A donor in a flat parabolic wire

The confinement has ω_x = 2. In effective atomic units and without spin, H = ½p² + 2x² − 1/r. Enclose E, the lowest level with odd parity under x → −x and odd parity under y → −y, in the 2D continuum.

Bounds, including intermediate ones, are rounded outwards (lower ones down, upper ones up). Gaps and percentages come from the printed numbers.

Expanded, H = H₀ − 1/r with H₀ = ½p² + 2x². Its normal modes have Ω = 2 along x, with one quantum of 2 for the odd parity, and motion along y is free. So its spectrum in the sector starts at E₀ = 3.

Dropping the harmonic terms leaves the Coulomb level n = 5/2, so E ≥ −2/25. Giving 0.105p² to the attraction puts its level n = 5/2 at −0.08/0.21. Then H₀ − 0.105p² starts at 3·√0.79 ≥ 2.6664. Together, E ≥ 2.2854. From above, the trial function r² e^(−λr) with n, abs(m) = 5/2, 2 has ⟨H⟩ = 0.5λ² − 0.4λ + 10.5/λ², and λ = 2.2 gives E ≤ 3.7095.

To prove E ≥ ε, show that H − ε has no negative eigenvalue. For a share t of the kinetic energy, write H − ε = [t(p² + λ²)/2 − 1/r] + W. The bracket is diagonal in the Sturmians, which are Coulomb functions with the common exponent λ and ⟨1/r⟩ = 1. Its entries are tλn − 1, with n = radial nodes + |m| + ½, so only the first few are negative. If W ≥ 0, then W ≥ WP(PWP)⁻¹PW for any projector P (Aronszajn), and with P on a few Sturmians that leaves a finite matrix. For one function φ, with w = ⟨s, Wφ⟩ on each Sturmian s, the determinant changes sign, so that one negative eigenvalue is lifted, if ⟨φ, Wφ⟩ + Σw²/(tλn − 1) < 0. Sturmians left out of a table have w = 0.

Take t = 0.13, λ = 2.5 and ε = 2.39. Then H₀ − 0.065p² starts at 3·√0.87 ≥ 2.7982. That is at least ε + tλ²/2 = 2.79625, so W ≥ 0. For the single Sturmian φ with n, abs(m) = 5/2, 2,
  Wφ = [5.4375/r − 5.515 + 2x²]φ.
The table has each operator's element between s and φ at λ = 1. By scaling, w is their sum with the weights −5.515/2.5 = −2.206 and 2/2.5³ = 0.128, plus 5.4375 for s = φ.
s (n, abs(m)) | overlap | x² | w | tλn − 1 | w²/(tλn − 1)
5/2, 2 | 5/2 | 105/8 | 1.603 | −0.1875 | −13.70
7/2, 2 | −√5/2 | −63√5/8 | 0.2124 | 0.1375 | 0.3281
9/2, 2 | 0 | 21√15/8 | 1.301 | 0.4625 | 3.660
9/2, 4 | 0 | 9√105/8 | 1.476 | 0.4625 | 4.710
11/2, 2 | 0 | −3√35/8 | −0.2840 | 0.7875 | 0.1024
11/2, 4 | 0 | −3√105/8 | −0.4919 | 0.7875 | 0.3073
The last column and ⟨φ, Wφ⟩ = 1.603 add up to −3.0 < 0. That lifts the bracket's only negative entry, so E ≥ 2.39.

Now P takes all Sturmians with n ≤ N. The upper bound is Rayleigh–Ritz's in the same shells, with its own λ, and both are checked in interval arithmetic.
N | functions | λ | t | lower | upper | gap/binding | seconds, given λ
5/2 | 1 | 2.5 | 0.13 | 2.39 | 3.8 | 4.6 | 0.009
7/2 | 2 | 2 | 0.16 | 2.42 | 3.50 | 3.5 | 0.009
9/2 | 4 | 2.8 | 0.09 | 2.50 | 3.04 | 1.8 | 0.009
13/2 | 9 | 2.8 | 0.08 | 2.55 | 2.84 | 0.95 | 0.009
17/2 | 16 | 2.8 | 0.073 | 2.58 | 2.767 | 0.61 | 0.01
23/2 | 30 | 2.8 | 0.065 | 2.641 | 2.729 | 0.29 | 0.01
31/2 | 56 | 4 | 0.034 | 2.668 | 2.7037 | 0.12 | 0.01
43/2 | 110 | 4 | 0.032 | 2.6880 | 2.6953 | 0.024 | 0.02
59/2 | 210 | 4 | 0.032 | 2.69302 | 2.69382 | 0.0026 | 0.06
83/2 | 420 | 5 | 0.0218 | 2.693646 | 2.6936821 | 1.2e-4 | 0.6
105/2 | 676 | 5 | 0.0218 | 2.6936769 | 2.6936786 | 5.5e-6 | 2
The binding energy obeys 0.3063214 ≤ E₀ − E ≤ 0.3063231, and relative gaps use its lower end. The earlier lower bounds fall short of the best upper one by 905% (free atom), 133% (shared kinetic energy) and 99.1% (one-function projection).

Keeping only the lowest angular momenta, at N = 59/2 and the same λ, with t searched afresh:
max abs(m) | its weight in ψ at N = 105/2 (uncertified) | lower | upper
2 | 0.4915 | 2.39 | 3.43
4 | 0.2837 | 2.50 | 2.98
6 | 0.1285 | 2.57 | 2.83
8 | 0.0551 | 2.615 | 2.760
10 | 0.0234 | 2.639 | 2.728

The best Ritz function's moments (uncertified), with the first trial's in brackets, are ⟨1/r⟩ ≈ 0.498 (0.880), ⟨x²⟩ ≈ 0.736 (1.08) and ⟨y²⟩ ≈ 6.81 (1.08).

Other levels, bounded the same way:
sector | level | lower | upper | level − E ≥ | ≤
even in x, even in y | 1 | −1.71715 | −1.71687 | −4.41083 | −4.41054
odd in x, even in y | 1 | 2.05495 | 2.05496 | −0.63873 | −0.63871
even in x, odd in y | 1 | 0.61534 | 0.61536 | −2.07834 | −2.07831

The sector's lowest level of H + gx² is concave in g, and its slope is the mean ⟨x²⟩. So the chords between lower bounds at ±g and E ≤ 2.6936786 enclose that mean.
g | lower at g | lower at −g | mean ≥ | ≤
0.6 | 3.1066675 | 2.2139485 | 0.68 | 0.80
0.06 | 2.7374936 | 2.6492112 | 0.730 | 0.742
0.006 | 2.6980873 | 2.6892598 | 0.7347 | 0.7365